He₂³⁺ at a bond length of 3: bounding the mean distance from a nucleus from both sides by a moment bootstrap

An electron moves around two fixed nuclei on the z axis: A, of charge 2, at z = −1.5, and B, of charge 2, at z = 1.5. Its distances are a from A and b from B. E is the ground-state energy. In atomic units, without the constant Coulomb energy between A and B,
  H = −∇²/2 + V, with V = −2/a − 2/b.
Take it as known from a trial state that E ≤ −2.71454. The trial state's other means are not bounds, however. The task is to bound the mean distance from a nucleus in the exact state, without a basis set.

The configurations are |a − b| ≤ 3 ≤ a + b. Let c = (a² + b² − 9)/(2ab), the cosine of the angle between the directions to A and B. The lowest state is unique and has no nodes, so it is a function of a and b that is symmetric in a and b. With Δ = ∇²,
  |∇a|² = 1, |∇b|² = 1, ∇a·∇b = c, Δa = 2/a, Δb = 2/b.
The quantity to bound is the mean of O = a/2 + b/2. In the trial state, which comes from a large variational calculation, this mean is about 1.879 (computed).

Let ψ be the lowest state, ⟨X⟩ the mean of X with weight |ψ|², and g = ∇ ln ψ. For any function f, ⟨f(H − E)⟩ = 0, which after integrating by parts reads
  ⟨f|g|²/2 + f(V − E) − Δf/4⟩ = 0.
For any vector field Y, integrating by parts gives
  ⟨Y·g + div Y/2⟩ = 0,
where div(h∇v) = ∇h·∇v + hΔv. Here Y and ∇f must stay bounded near the charges, have no jumps, and grow at most like a power, so that no boundary term is left. The bootstrap keeps a few of these identities, forgets that they come from a wave function, and allows any probability distribution of the configuration and of g that satisfies them. The bound is the most extreme mean of any allowed distribution. An identity that this distribution already satisfies can't improve it alone. One that it violates may not either, if other distributions tie with it. To prove a bound, add the identities with multipliers, so that f and Y become sums. Completing the square in g gives
  ⟨f(V − E) − Δf/4 + div Y/2 − |Y|²/(2f)⟩ ≤ 0, provided that f ≥ 0.
As f ≥ 0, this stays true with E raised to −2.71454. Call the function in these brackets U. Then if O + U ≥ C everywhere, ⟨O⟩ ≥ C, and if O − U ≤ C everywhere, ⟨O⟩ ≤ C. “Proved” means that this was verified rigorously for all configurations by Bernstein subdivision. Proved bounds are rounded outwards. Limits are for ε → 0⁺, and a vanishing probability can still add to a mean that is large there. The distributions are rounded, so they meet even the kept identities only to within about 3% of their terms.

Each round scans a list of 16 simple identities for single additions, taking each f with its matching Y. It also looks for groups, by adding all the identities up to some degree and, if they gain, dropping the least useful in turn. It sets aside additions that gain too little, are numerically doubtful, or would bring more than 6 new identities or 14 in all. Of the rest it keeps the one with the largest estimate of ln(old gap/new gap)/(n + 1), even if another has a better bound. Here n is the number of identities added, and the gap is to the trial state's mean of O. Any other additions shown are picked afterwards, and only if their bounds are worse and don't nearly tie. The tests on the distributions also come afterwards, and play no part in the choice.

First the lower bound. Start with (1) and (2):
  (1) f = 1: ⟨|g|²⟩/2 − 2⟨1/a⟩ − 2⟨1/b⟩ − E = 0.
  (2) Y = ∇a + ∇b: ⟨∇a·g⟩ + ⟨∇b·g⟩ + ⟨1/a⟩ + ⟨1/b⟩ = 0.
With f = 0.01 and Y = 0.03∇a + 0.03∇b, ⟨O⟩ ≥ 1.54 is proved.
The allowed distribution with the smallest ⟨O⟩ is about this one (computed), which no wave function has:
  probability 0.56 at a = 1.5, b = 1.5 (between A and B, in the midplane), with g = −3∇a − 3∇b
  probability 0.44 at a = 3.103, b = 0.103 (on the axis, on the side of B), with g = −3∇a − 3∇b

Round 1. Some of the candidate identities, tested on this distribution with E = −2.71454:
  (3) f = a² + b²: ⟨(a² + b²)|g|²⟩/2 − 3 − 2⟨a²/b⟩ − 2⟨a⟩ − 2⟨b²/a⟩ − 2⟨b⟩ − E⟨a² + b²⟩ = 0.
    Here the left side is 76.3 − 3.0 − 83.9 − 4.4 − 1.7 − 1.8 + 18.4 ≈ −0.1.
  (4) Y = a²∇b + b²∇a: ⟨b²∇a·g⟩ + ⟨a²∇b·g⟩ + ⟨a²/b⟩ + ⟨b²/a⟩ + ⟨ac⟩ + ⟨bc⟩ = 0.
    Here the left side is −0.03 − 25.4 + 42.0 + 0.8 + 0.5 − 0.8 ≈ 17.1.
  (5) Y = a²∇a + b²∇b: ⟨a²∇a·g⟩ + ⟨b²∇b·g⟩ + 2⟨a⟩ + 2⟨b⟩ = 0.
    Here the left side is −25.4 − 0.03 + 4.4 + 1.8 ≈ −19.2.
  (6) f = a + b: ⟨(a + b)|g|²⟩/2 − ⟨1/a⟩/2 − ⟨1/b⟩/2 − 4 − 2⟨a/b⟩ − 2⟨b/a⟩ − E⟨a + b⟩ = 0.
    Here the left side is 25.4 − 0.3 − 2.3 − 4.0 − 27.6 − 1.1 + 8.4 ≈ −1.5.
  (7) Y = a∇b + b∇a: ⟨b∇a·g⟩ + ⟨a∇b·g⟩ + ⟨a/b⟩ + ⟨b/a⟩ + ⟨c⟩ = 0.
    Here the left side is −0.3 − 8.2 + 13.8 + 0.6 − 0.1 ≈ 5.8.
Adding identities to those kept so far would give (computed):
  (3), (4) and (5): ⟨O⟩ ≥ 1.66
  (6) and (7): ⟨O⟩ ≥ 1.67
Keep (6) and (7). Leaving one of them out would give, for example (computed):
  (6) alone: no gain (meaning under about 1% of what is left to gain)
With f = 0.14 + 0.02a + 0.02b and Y = (0.1 + 0.13b)∇a + (0.1 + 0.13a)∇b, ⟨O⟩ ≥ 1.66 is proved.
The allowed distribution with the smallest ⟨O⟩ is about this one (computed), which no wave function has:
  probability 0.59 at a = 2.55, b = 0.45 (between A and B, on the side of B), with g = −0.793∇a − 2.16∇b
  probability 0.41 at a = 3.4, b = 0.4 (on the axis, on the side of B), with g = −0.7∇a − 2.51∇b
  probability 0.0077ε at a = 1/ε + 3, b = 1/ε (far away, on the axis, on the side of B), with g = −3.25∇a − 3.25∇b

Round 2. Some of the candidate identities, tested on this distribution with E = −2.71454:
  (8) Y = a∇a + b∇b: ⟨a∇a·g⟩ + ⟨b∇b·g⟩ + 3 = 0.
    Here the left side is −2.47 − 0.94 + 3.00 ≈ −0.41.
  (3) as above.
    Here the left side tends to +∞.
  (5) as above.
    Here the left side tends to −∞.
  (4) as above.
    Here the left side tends to −∞.
  (9) f = a²b + ab²: ⟨(a²b + ab²)|g|²⟩/2 − ⟨a²/b⟩/2 − 3⟨a⟩/2 − ⟨b²/a⟩/2 − 3⟨b⟩/2 − 2⟨a²⟩ − 4⟨ab⟩ − ⟨ac⟩ − 2⟨b²⟩ − ⟨bc⟩ − E⟨a²b + ab²⟩ = 0.
    Here the left side tends to +∞.
  (10) Y = a²b∇b + ab²∇a: ⟨ab²∇a·g⟩ + ⟨a²b∇b·g⟩ + 3⟨a²⟩/2 + 3⟨b²⟩/2 + 2⟨abc⟩ = 0.
    Here the left side tends to −∞.
  (11) Y = a²b∇a + ab²∇b: ⟨a²b∇a·g⟩ + ⟨ab²∇b·g⟩ + 4⟨ab⟩ + ⟨a²c⟩/2 + ⟨b²c⟩/2 = 0.
    Here the left side tends to −∞.
Adding identities to those kept so far would give (computed):
  (8): ⟨O⟩ ≥ 1.686
  (3), (4) and (5): ⟨O⟩ ≥ 1.768
  (9), (10) and (11): ⟨O⟩ ≥ 1.757
Keep (3), (4) and (5). Leaving one of them out would give, for example (computed):
  (3) and (5) alone: ⟨O⟩ ≥ 1.750
  (3) and (4) alone: ⟨O⟩ ≥ 1.765
With f = 0.444 − 0.11a − 0.11b + 0.03a² + 0.03b² and Y = (0.235 + 0.01b − 0.004a² + 0.05b²)∇a + (0.235 + 0.01a + 0.05a² − 0.004b²)∇b, ⟨O⟩ ≥ 1.766 is proved.
The allowed distribution with the smallest ⟨O⟩ is about this one (computed), which no wave function has:
  probability 0.509 at a = 2.932, b = 0.546 (on the side of B), with g = −0.673∇a − 2.11∇b
  probability 0.23 at a = 2.47, b = 0.53 (between A and B, on the side of B), with g = −0.753∇a − 1.85∇b
  probability 0.21 at a = 3.3, b = 1.05 (on the side of B), with g = −0.79∇a − 2.48∇b
  probability 0.035 at a = 3.06, b = 0.06 (on the axis, on the side of B), with g = −0.52∇a − 1.92∇b
  probability 0.016 at a = 2.93, b = 0.51 (on the side of B), with g = −0.661∇a − 2.09∇b

Round 3. Some of the candidate identities, tested on this distribution with E = −2.71454:
  (8) as above.
    Here the left side is −1.85 − 1.36 + 3.00 ≈ −0.21.
  (12) Y = ab∇a + ab∇b: ⟨ab∇a·g⟩ + ⟨ab∇b·g⟩ + ⟨a(3 + c)⟩/2 + ⟨b(3 + c)⟩/2 = 0.
    Here the left side is −1.54 − 4.15 + 4.25 + 0.93 ≈ −0.51.
  (13) f = ab: ⟨ab|g|²⟩/2 − ⟨a/b⟩/2 − ⟨b/a⟩/2 − 2⟨a⟩ − 2⟨b⟩ − ⟨c⟩/2 − E⟨ab⟩ = 0.
    Here the left side is 5.30 − 3.17 − 0.11 − 5.81 − 1.26 + 0.06 + 5.09 ≈ 0.10.
Adding identities to those kept so far would give (computed):
  (8) and (12): ⟨O⟩ ≥ 1.804
  (12): ⟨O⟩ ≥ 1.780
  (8): ⟨O⟩ ≥ 1.788
  (12) and (13): ⟨O⟩ ≥ 1.787
Keep (8) and (12). With f = 1.438 − 0.4a − 0.4b + 0.06a² + 0.06b² and Y = (0.906 − 0.4a + 0.06b + 0.06a² − 0.04ab + 0.03b²)∇a + (0.906 + 0.06a − 0.4b + 0.03a² − 0.04ab + 0.06b²)∇b, ⟨O⟩ ≥ 1.801 is proved.
One more round was tried, but did not end in a better proved bound.

Now the upper bound. Start with (1) and (2).
No bound is found with these alone, so the search first adds (3), (4) and (5).
With f = −0.183 + 0.1194a² + 0.1194b² and Y = (−0.015 + 0.028a² + 0.2b²)∇a + (−0.015 + 0.2a² + 0.028b²)∇b, ⟨O⟩ ≤ 1.958 is proved.
The allowed distribution with the largest ⟨O⟩ is about this one (computed), which no wave function has:
  probability 0.69 at a = 3.03, b = 1.02 (on the side of B), with g = −0.43∇a − 1.78∇b
  probability 0.21 at a = 2.35, b = 0.65 (between A and B, on the side of B), with g = −0.43∇a − 2.09∇b
  probability 0.1 at a = 3.9, b = 0.9 (on the axis, on the side of B), with g = −0.33∇a − 1.76∇b
  probability 0.79ε at a = 3 + ε, b = ε (at B), with g = −0.27∇a − 2∇b

Round 1. Some of the candidate identities, tested on this distribution with E = −2.71454:
  (6) as above.
    Here the left side is 7.0 − 0.2 − 1.0 − 4.0 − 11.2 − 0.6 + 10.6 ≈ 0.6.
  (7) as above.
    Here the left side is −0.51 − 5.53 + 5.61 + 0.31 + 0.03 ≈ −0.09.
  (8) as above.
    Here the left side is −1.63 − 1.73 + 3.00 ≈ −0.36.
Adding identities to those kept so far would give (computed):
  (6): ⟨O⟩ ≤ 1.925
  (7): ⟨O⟩ ≤ 1.949
  (8): ⟨O⟩ ≤ 1.929
Keep (6). With f = −0.306 + 0.07a + 0.07b + 0.067a² + 0.067b² and Y = (−0.03 + 0.014a² + 0.12b²)∇a + (−0.03 + 0.12a² + 0.014b²)∇b, ⟨O⟩ ≤ 1.927 is proved.
The allowed distribution with the largest ⟨O⟩ is about this one (computed), which no wave function has:
  probability 0.656 at a = 3.3, b = 0.81 (on the side of B), with g = −0.27∇a − 1.7∇b
  probability 0.26 at a = 2.515, b = 0.485 (between A and B, on the side of B), with g = −0.25∇a − 2.13∇b
  probability 0.084 at a = 3.73, b = 0.73 (on the axis, on the side of B), with g = −0.23∇a − 1.69∇b
  probability 0.43ε at a = 3 + ε, b = ε (at B), with g = −0.19∇a − 2.07∇b

Round 2. Some of the candidate identities, tested on this distribution with E = −2.71454:
  (14) f = a³ + b³: ⟨(a³ + b³)|g|²⟩/2 − 3⟨a⟩ − 3⟨b⟩ − 2⟨a³/b⟩ − 2⟨a²⟩ − 2⟨b³/a⟩ − 2⟨b²⟩ − E⟨a³ + b³⟩ = 0.
    Here the left side is 56 − 9 − 2 − 110 − 20 − 0.3 − 1 + 88 ≈ 2.
  (15) Y = a³∇b + b³∇a: ⟨b³∇a·g⟩ + ⟨a³∇b·g⟩ + ⟨a³/b⟩ + ⟨b³/a⟩ + 3⟨a²c⟩/2 + 3⟨b²c⟩/2 = 0.
    Here the left side is −0.4 − 59.3 + 55.2 + 0.1 + 4.4 + 0.3 ≈ 0.3.
  (16) Y = a³∇a + b³∇b: ⟨a³∇a·g⟩ + ⟨b³∇b·g⟩ + 5⟨a²⟩/2 + 5⟨b²⟩/2 = 0.
    Here the left side is −26.0 − 0.8 + 24.9 + 1.3 ≈ −0.6.
  (12) as above.
    Here the left side is −1.74 − 4.24 + 5.04 + 1.17 ≈ 0.23.
  (7) as above.
    Here the left side is −0.45 − 5.79 + 5.74 + 0.23 + 0.14 ≈ −0.13.
  (8) as above.
    Here the left side is −1.71 − 1.33 + 3.00 ≈ −0.04.
Adding identities to those kept so far would give (computed):
  (14), (15) and (16): ⟨O⟩ ≤ 1.902
  (12): ⟨O⟩ ≤ 1.920
  (7): ⟨O⟩ ≤ 1.921
  (8): no gain
Keep (14), (15) and (16). Leaving one of them out would give, for example (computed):
  (14) and (16) alone: no gain
With f = −0.468 + 0.14a + 0.14b − 0.0084a² − 0.0084b² + 0.018a³ + 0.018b³ and Y = (−0.153 + 0.037a² − 0.014b² − 0.0007a³ + 0.04b³)∇a + (−0.153 − 0.014a² + 0.037b² + 0.04a³ − 0.0007b³)∇b, ⟨O⟩ ≤ 1.903 is proved.
The allowed distribution with the largest ⟨O⟩ is about this one (computed), which no wave function has:
  probability 0.488 at a = 3.15, b = 1.15 (on the side of B), with g = −0.37∇a − 1.6∇b
  probability 0.25 at a = 2.505, b = 0.495 (between A and B, on the side of B), with g = −0.38∇a − 2.18∇b
  probability 0.25 at a = 3.15, b = 0.25 (on the side of B), with g = −0.39∇a − 1.97∇b
  probability 0.012 at a = 5.7, b = 2.7 (on the axis, on the side of B), with g = −0.4∇a − 1.74∇b

Round 3. Some of the candidate identities, tested on this distribution with E = −2.71454:
  (7) as above.
    Here the left side is −0.43 − 5.65 + 5.78 + 0.25 + 0.07 ≈ 0.02.
  (8) as above.
    Here the left side is −1.63 − 1.39 + 3.00 ≈ −0.02.
  (13) as above.
    Here the left side is 4.12 − 2.89 − 0.13 − 6.04 − 1.56 − 0.03 + 6.68 ≈ 0.15.
  (12) as above.
    Here the left side is −1.69 − 4.42 + 4.73 + 1.23 ≈ −0.15.
Adding identities to those kept so far would give (computed):
  (7), (8), (12) and (13): ⟨O⟩ ≤ 1.8963
  (8): no gain
  (7): ⟨O⟩ ≤ 1.9017
Keep (7), (8), (12) and (13). Leaving one of them out would give, for example (computed):
  (7), (8) and (13) alone: ⟨O⟩ ≤ 1.8999
  (7), (8) and (12) alone: ⟨O⟩ ≤ 1.9010
With f = 0.0366 − 0.15a − 0.15b + 0.031a² + 0.08ab + 0.031b² + 0.016a³ + 0.016b³ and Y = (0.2433 − 0.3a − 0.32b + 0.1038a² + 0.09ab + 0.061b² − 0.006a³ + 0.03b³)∇a + (0.2433 − 0.32a − 0.3b + 0.061a² + 0.09ab + 0.1038b² + 0.03a³ − 0.006b³)∇b, ⟨O⟩ ≤ 1.8971 is proved.
One more round was tried, but did not end in a better proved bound.

Together, 1.801 ≤ ⟨O⟩ ≤ 1.8971.